Stacking of close-packed layers, with J₁, J₂, J₄, K and L

An infinite stack of close-packed layers has each layer in position A, B or C, unlike the one below. Let σᵢ = +1 if the step to layer i is A→B, B→C or C→A, and −1 otherwise. The energy is the sum over i of w = −J₁σᵢ₋₁σᵢ − J₂σᵢ₋₂σᵢ − J₄σᵢ₋₄σᵢ − Kσᵢ₋₄σᵢ₋₃σᵢ₋₁σᵢ − Lσᵢ₋₅σᵢ₋₄σᵢ₋₁σᵢ. Bound the least energy per layer, E₀, over all sequences, for (J₁, J₂, J₄, K, L) = (2, 2, −1, −2, −1), (−1, −3, −2, −2, −1) and (1, −2, −1, −1, −1).

Call a layer h if its two neighbours have the same position, and c otherwise. Then σ changes sign exactly at the h layers, so the letters fix every term. A sequence is a walk v → v′ on 16 states, the last four symbols, and w(x) is the cost of appending x. For any function u, u(v′) − u(v) telescopes, so E₀ ≥ min [w + u(v′) − u(v)] over all steps. Any cycle's mean cost is an upper bound, and the best u reaches the minimum mean cycle.

For (2, 2, −1, −2, −1), no step is cheaper than appending c to hhcc, so E₀ ≥ −2 − 2 − 1 − 2 − 1 = −8.

v | w(c) | w(h)
cccc | 0 | 0
ccch | 2 | −2
cchc | −2 | 2
cchh | 4 | −4
chcc | −6 | 6
chch | 0 | 0
chhc | −4 | 4
chhh | −2 | 2
hccc | −2 | 2
hcch | 0 | 0
hchc | −4 | 4
hchh | 2 | −2
hhcc | −8 | 8
hhch | −2 | 2
hhhc | −6 | 6
hhhh | −4 | 4

Write the state as abde, with c = +1 and h = −1. A linear program finds the best polynomial u of each degree.
Karp's algorithm finds the cycle (cccchhh) = 14H, which gives E₀ ≤ −24/7. Gaps are relative to the full range of the energy per layer, from the minimum to the maximum mean cycle, 52/7.
Degree 1, 4 coefficients: u = b gives E₀ ≥ −6, a gap of 35%.
Degree 2, 10 coefficients: u = (a + 7b + 7d + 7e − 6ab + 3bd + 5de)/7 gives E₀ ≥ −24/7. Then no excess Δ = w + u(v′) − u(v) + 24/7 is negative:

v | u | Δ(c) | Δ(h)
cccc | 24/7 | 24/7 | 0
ccch | 0 | 32/7 | 0
cchc | −6/7 | 32/7 | 36/7
cchh | −10/7 | 60/7 | 0
chcc | 16/7 | 0 | 60/7
chch | −8/7 | 36/7 | 32/7
chhc | −2/7 | 0 | 32/7
chhh | −6/7 | 0 | 24/7
hccc | 34/7 | 0 | 4/7
hcch | 10/7 | 8/7 | 4/7
hchc | 4/7 | 8/7 | 40/7
hchh | 0 | 36/7 | 4/7
hhcc | 2/7 | 0 | 88/7
hhch | −22/7 | 36/7 | 60/7
hhhc | −16/7 | 0 | 60/7
hhhh | −20/7 | 0 | 52/7

Δ vanishes along chhh → hhhc → hhcc → hccc → cccc → ccch → cchh → chhh, which repeats (cccchhh), the polytype 14H with layers ABCABCBCBACBAB, so E₀ = (J₄ + 5K + 5L − J₁ − 3J₂)/7 = −24/7. No other cycle ties. A cheapest fault, …(cccchhh) ccchhh (cccchhh)…, pays 4/7 on hccc → ccch. Now vary J₂ alone. As E₀ is concave, certificates at the crossings and limits (not shown) prove the whole table.

a ground state | E₀ | range
(ch) = 4H | J₂ | J₂ ≤ −2
(ccchhh) = 12H | (−8 − J₂)/3 | −2 ≤ J₂ ≤ 1
(cccchhh) = 14H | (−18 − 3J₂)/7 | 1 ≤ J₂ ≤ 8
(c) = 3C | 2 − J₂ | J₂ ≥ 8

For (−1, −3, −2, −2, −1), no step is cheaper than appending h to cccc, so E₀ ≥ −1 − 3 − 2 − 2 − 1 = −9.

v | w(c) | w(h)
cccc | 9 | −9
ccch | −1 | 1
cchc | 5 | −5
cchh | 3 | −3
chcc | 1 | −1
chch | −1 | 1
chhc | 5 | −5
chhh | −5 | 5
hccc | 7 | −7
hcch | −3 | 3
hchc | 3 | −3
hchh | 1 | −1
hhcc | −1 | 1
hhch | −3 | 3
hhhc | 3 | −3
hhhh | −7 | 7

Karp's algorithm finds the cycle (chchhh) = 6H, which gives E₀ ≤ −7/3. Gaps are relative to the full range, 34/3.
Degree 1, 4 coefficients: u = −e/2 gives E₀ ≥ −8, a gap of 50%.
Degree 2, 10 coefficients: u = (−a − b − d − e − ab − 2bd − 5de)/2 gives E₀ ≥ −3, a gap of 5.9%.
Degree 3, 14 coefficients: nothing is gained, and the gap stays at 5.9%.
Degree 4, 15 coefficients: u = (2ad − 2a − 4b − 5d − 5e − 4ab − 7ae − 11bd − 13de − 7abde)/6 gives E₀ ≥ −7/3. Then no excess Δ = w + u(v′) − u(v) + 7/3 is negative:

v | u | Δ(c) | Δ(h)
cccc | −28/3 | 34/3 | 4
ccch | 4/3 | 2 | 4/3
cchc | 2 | 14/3 | 2/3
cchh | −2/3 | 14/3 | 2/3
chcc | −2/3 | 2/3 | 0
chch | 16/3 | 2/3 | 0
chhc | −4/3 | 20/3 | 8/3
chhh | 2/3 | 0 | 8/3
hccc | −10/3 | 10/3 | 0
hcch | −2 | 10/3 | 20/3
hchc | 14/3 | 0 | 0
hchh | 2 | 0 | 0
hhcc | −2 | 0 | 10/3
hhch | 4 | 0 | 10/3
hhhc | 10/3 | 0 | 0
hhhh | −4 | 8/3 | 28/3

Δ vanishes along chhh → hhhc → hhch → hchc → chch → hchh → chhh, which repeats (chchhh), the polytype 6H with layers ABCBAB, so E₀ = (J₁ + J₂ + J₄ + K − L)/3 = −7/3. No other cycle ties. A cheapest fault, …(chchhh) chchchhh (chchhh)…, pays 2/3 on chch → hchc. Now vary J₂ alone.

a ground state | E₀ | range
(ch) = 4H | 1 + J₂ | J₂ ≤ −7/2
(chchhh) = 6H | (J₂ − 4)/3 | −7/2 ≤ J₂ ≤ −5/2
(ccchhh) = 12H | (−9 − J₂)/3 | −5/2 ≤ J₂ ≤ 9/2
(ccchhhh) = 7H | (−18 − 3J₂)/7 | 9/2 ≤ J₂ ≤ 8
(cccchhhh) = 24R | (−4 − J₂)/2 | 8 ≤ J₂ ≤ 12
(h) = 2H | 4 − J₂ | J₂ ≥ 12

For (1, −2, −1, −1, −1), no step is cheaper than appending c to hhhh, so E₀ ≥ −1 − 2 − 1 − 1 − 1 = −6.

v | w(c) | w(h)
cccc | 4 | −4
ccch | −2 | 2
cchc | 2 | −2
cchh | 0 | 0
chcc | 0 | 0
chch | −2 | 2
chhc | 2 | −2
chhh | −4 | 4
hccc | 2 | −2
hcch | −4 | 4
hchc | 0 | 0
hchh | −2 | 2
hhcc | −2 | 2
hhch | −4 | 4
hhhc | 0 | 0
hhhh | −6 | 6

Karp's algorithm finds the cycle (cchch) = 15R, which gives E₀ ≤ −8/5. Gaps are relative to the full range, 38/5.
Degree 1, 4 coefficients: u = e/2 gives E₀ ≥ −5, a gap of 45%.
Degree 2, 10 coefficients: u = (a + b + d + e − ab − 2bd − 3de)/2 gives E₀ ≥ −2, a gap of 5.3%.
Degree 3, 14 coefficients: nothing is gained, and the gap stays at 5.3%.
Degree 4, 15 coefficients: u = (3a + 3b + 3d + 5e − 5ab + 3ad − 3ae − 8bd − 12de − 4abde)/10 gives E₀ ≥ −8/5. Then no excess Δ = w + u(v′) − u(v) + 8/5 is negative:

v | u | Δ(c) | Δ(h)
cccc | −3/2 | 28/5 | 2/5
ccch | 13/10 | 2/5 | 4/5
cchc | 21/10 | 14/5 | 0
cchh | −3/2 | 16/5 | 6/5
chcc | 13/10 | 0 | 0
chch | 5/2 | 0 | 4/5
chhc | 1/10 | 12/5 | 0
chhh | −19/10 | 0 | 16/5
hccc | −3/10 | 12/5 | 6/5
hcch | −3/10 | 0 | 22/5
hchc | 29/10 | 0 | 6/5
hchh | −3/10 | 0 | 2
hhcc | −11/10 | 2/5 | 22/5
hhch | 1/2 | 0 | 24/5
hhhc | 1/2 | 0 | 8/5
hhhh | −43/10 | 2/5 | 38/5

Δ vanishes along chch → hchc → chcc → hcch → cchc → chch, which repeats (cchch), the polytype 15R with layers ABCACBCABACABCB, so E₀ = (3J₂ + 3L − J₁ − J₄ − K)/5 = −8/5. No other cycle ties. A cheapest fault, …(cchch) hchcchch (cchch)…, pays 4/5 on chch → hchh. Now vary J₂ alone.

a ground state | E₀ | range
(ch) = 4H | 1 + J₂ | J₂ ≤ −7/2
(cchch) = 15R | (3J₂ − 2)/5 | −7/2 ≤ J₂ ≤ −19/14
(ccchhh) = 12H | (−5 − J₂)/3 | −19/14 ≤ J₂ ≤ −1/2
(cccchhh) = 14H | (−12 − 3J₂)/7 | −1/2 ≤ J₂ ≤ 3
(cccchhhh) = 24R | (−3 − J₂)/2 | 3 ≤ J₂ ≤ 7
(c) = 3C | 2 − J₂ | J₂ ≥ 7